A moment bootstrap for the t–J model on the stacked square-octagon lattice at n = 3/4

Spin-½ electrons move on an infinite three-dimensional lattice with sites A, B, C and D in each cell, and the operators c are projected so that no site is doubly occupied. Each cell's bonds, with the far end's cell offset in brackets, are of three types:
  α (in squares): A–B, A–D, B–C, C–D, with t = 1, J = 0.5
  β (between squares): A–C(1,0,0), B–D(0,1,0), with t = 0.5, J = 0.12
  γ (between layers): A–A(0,0,1), B–B(0,0,1), C–C(0,0,1), D–D(0,0,1), with t = 0.5, J = 0.12
Each site has five bonds.

  H = Σ_bonds [−t T_ij + J(S_i·S_j − (1/4) n_i n_j)],

with T_ij = Σ_σ (c†_iσ c_jσ + h.c.), n_i = n_i↑ + n_i↓ and S_i the spin at i. There are n = 3/4 electrons per site, or 3 per cell, and e is the ground-state energy per site. Which families of operators raise the lower bound on e most?

Bounds on e are rounded outwards (lower ones down, upper ones up), and a tiny safety margin can shift even round values. Gaps and percentages come from the rounded bounds.

For any operators O_a, the matrix ⟨O_a† O_b⟩ is positive semidefinite. The expectation values (moments) of a ground state averaged over the symmetries of H obey this. So the least energy of all symmetric moments that do, and that have the given density, is a lower bound, which a sum of squares certifies. Sites are named by position, so B100 is site B of cell (1,0,0). The equation of motion
  [c↑(A001), H] = −0.5 [c↑(A000) + c↑(A002) + c↑(C101)] − [c↑(B001) + c↑(D001)] − 0.03 [n(A000) + n(A002) + n(C101)] c↑(A001) + 0.06([S(A000) + S(A002) + S(C101)]·σ c(A001))↑ + 0.25 n(A001) [c↑(A000) + c↑(A002) + c↑(C101)] − 0.5(S(A001)·σ [c(A000) + c(A002) + c(C101)])↑ − 0.125 [n(B001) + n(D001)] c↑(A001) + 0.25([S(B001) + S(D001)]·σ c(A001))↑ + 0.5 n(A001) [c↑(B001) + c↑(D001)] − (S(A001)·σ [c(B001) + c(D001)])↑
suggests which O to try, with σ the Pauli matrices.

Positive density matrices on single bonds, kept throughout, give e ≥ −1.2151. At that optimum the amplitudes g = ⟨c†_i↑ c_j↑⟩ around a site have Σg² = 5 × 0.125² ≈ 0.078, within Pauli's limit ⟨n↑⟩(1 − ⟨n↑⟩) = 0.375 × 0.625 ≈ 0.234. Operators are taken from windows: those of radius 0 to 3, counted in bonds, around the sites A000 A001 hold 2, 10, 28 and 62 sites. Taking as O every c_i and c†_i in the largest window gives −1.1719. That optimum has Σg² = 2 × 0.125² + 0.121² + 2 × 0.103² ≈ 0.067. The site is empty, spin up or spin down with probabilities 0.250, 0.375 and 0.375, and Cauchy–Schwarz limits Σg² to 0.250 × 0.375 ≈ 0.094. With windows of radius 0, 1, 2 and 3 this bound is −1.2151, −1.2151, −1.1916 and −1.1719.

Upper bounds come from trial states. Uncorrelated sites, filled at random, have energy −153/1600. A Fermi sea with one fixed spin direction on each site (hardly any net spin) gives e ≤ −0.5531. Separate rods holding 4/5 of the bonds, in matrix-product states of bond dimension 120, give e ≤ −0.6961. A gap is the distance from a lower bound to −0.6961, relative to the energy −153/1600 + 0.6961 ≈ 0.6005 gained over the uncorrelated sites.

Each round now tries every remaining family and keeps the best. One-site operators fill the window of radius 2, and the others that of radius 1, which has 12 bonds. Here a pair i, j is a bond; l is two bonds from i; ñ_i = n_i − 2/3. Adjoints and all spin components are included. The 4-site ρ is the density matrix of the sites A000 B000 A001 C100. A ground state also has ⟨[H, O]⟩ = 0, which is tried for number-conserving O of low degree whose equation needs no new moments. Each entry is the rise of the rounded lower bound, in percent of the distance 0.4758 from −1.1719 to the upper bound, and 0 stands for anything under 0.05.
family | new moments at first | round 1 | round 2 | round 3 | round 4
{n_i, S_i, c†_i c_j} | 240 | 29.1 | 0 | 0 | 0
c_i c_j | 42 | 0 | 0.2 | 0 | 0
ñ_i c_j | 229 | 16.4 | 0.8 | kept | kept
S_i c_j | 280 | 67.7 | kept | kept | kept
S_i S_j | 52 | 12.0 | 0 | 0 | 0
c†_i c_l | 166 | 0 | 0 | 0 | 0
c_i c_l | 106 | 0 | 0 | 0.1 | 0.1
ñ_i c_l | 467 | 0 | 0 | 0.1 | 0.1
S_i S_l | 126 | 0 | 0 | 0 | 0
4-site ρ | 92 | 27.3 | 0.1 | 0.2 | kept
⟨[H, O]⟩ = 0 | 0 | no equations | no equations | 0 | 0
Most of what {n_i, S_i, c†_i c_j} offered in round 1 is also supplied by S_i c_j. Most of what 4-site ρ offered in round 1 is also supplied by S_i c_j.

In the ladder each row adds to those above it. The last columns are some uncertified means at one optimum. Sums and limits use their unrounded values.
added | moments | largest matrix | seconds for this solve alone | lower bound | gap | T_ij on α | S_i·S_j on α | T_ij on β | T_ij on γ | S_i·S_j on γ | Σg² | its Cauchy–Schwarz limit
bonds only | 10 | 2 | <0.1 | −1.2151 | 86% | 0.500 | −0.375 | 0.500 | 0.500 | −0.375 | 0.078 | 0.094
c_i | 103 | 62 | 0.1 | −1.1719 | 79% | 0.500 | −0.375 | 0.482 | 0.411 | −0.408 | 0.067 | 0.094
S_i c_j | 383 | 86 | 0.4 | −0.8497 | 26% | 0.437 | −0.201 | 0.320 | 0.237 | −0.119 | 0.037 | 0.094
ñ_i c_j | 691 | 110 | 1 | −0.8461 | 25% | 0.436 | −0.201 | 0.319 | 0.227 | −0.142 | 0.037 | 0.094
4-site ρ | 747 | 110 | 1 | −0.8452 | 25% | 0.436 | −0.198 | 0.333 | 0.231 | −0.128 | 0.037 | 0.094
ñ_i c_l | 1383 | 150 | 3 | −0.8445 | 25% | 0.435 | −0.198 | 0.334 | 0.230 | −0.126 | 0.037 | 0.094
A spin with five neighbours has Σ_j S_i·S_j ≥ −1.75. In the row 'c_i', a site holds a spin with probability 0.750, which allows −1.313, yet the sum is −1.949. The later rows respect this to 0.01.

From the bound −0.8445 after round 4, leaving out c_i costs 0.1416; S_i c_j costs 0.1304; ñ_i c_j costs 0.0045; 4-site ρ costs 0.0011; ñ_i c_l costs 0.0007.

The gap 0.1484 of the best bound splits among the terms of H by the difference of their uncertified means:
term | coefficient per site | mean in the bound | in the best trial state | part of the gap
T_ij on α bonds | −1 | 0.435 | 0.372 | 0.063
S_i·S_j on α bonds | 0.5 | −0.198 | −0.234 | −0.018
n_i n_j on α bonds | −0.125 | 0.515 | 0.539 | −0.003
T_ij on β bonds | −0.25 | 0.334 | 0.000 | 0.084
S_i·S_j on β bonds | 0.06 | −0.130 | 0.000 | 0.008
n_i n_j on β bonds | −0.015 | 0.532 | 0.563 | −0.0005
T_ij on γ bonds | −0.5 | 0.230 | 0.235 | −0.003
S_i·S_j on γ bonds | 0.12 | −0.126 | 0.016 | 0.017
n_i n_j on γ bonds | −0.03 | 0.547 | 0.542 | 0.0002

Result: −0.8445 ≤ e ≤ −0.6961, a gap of 25%. The best mean-field energy found, −0.5531, is too high by 0.1430 to 0.2914.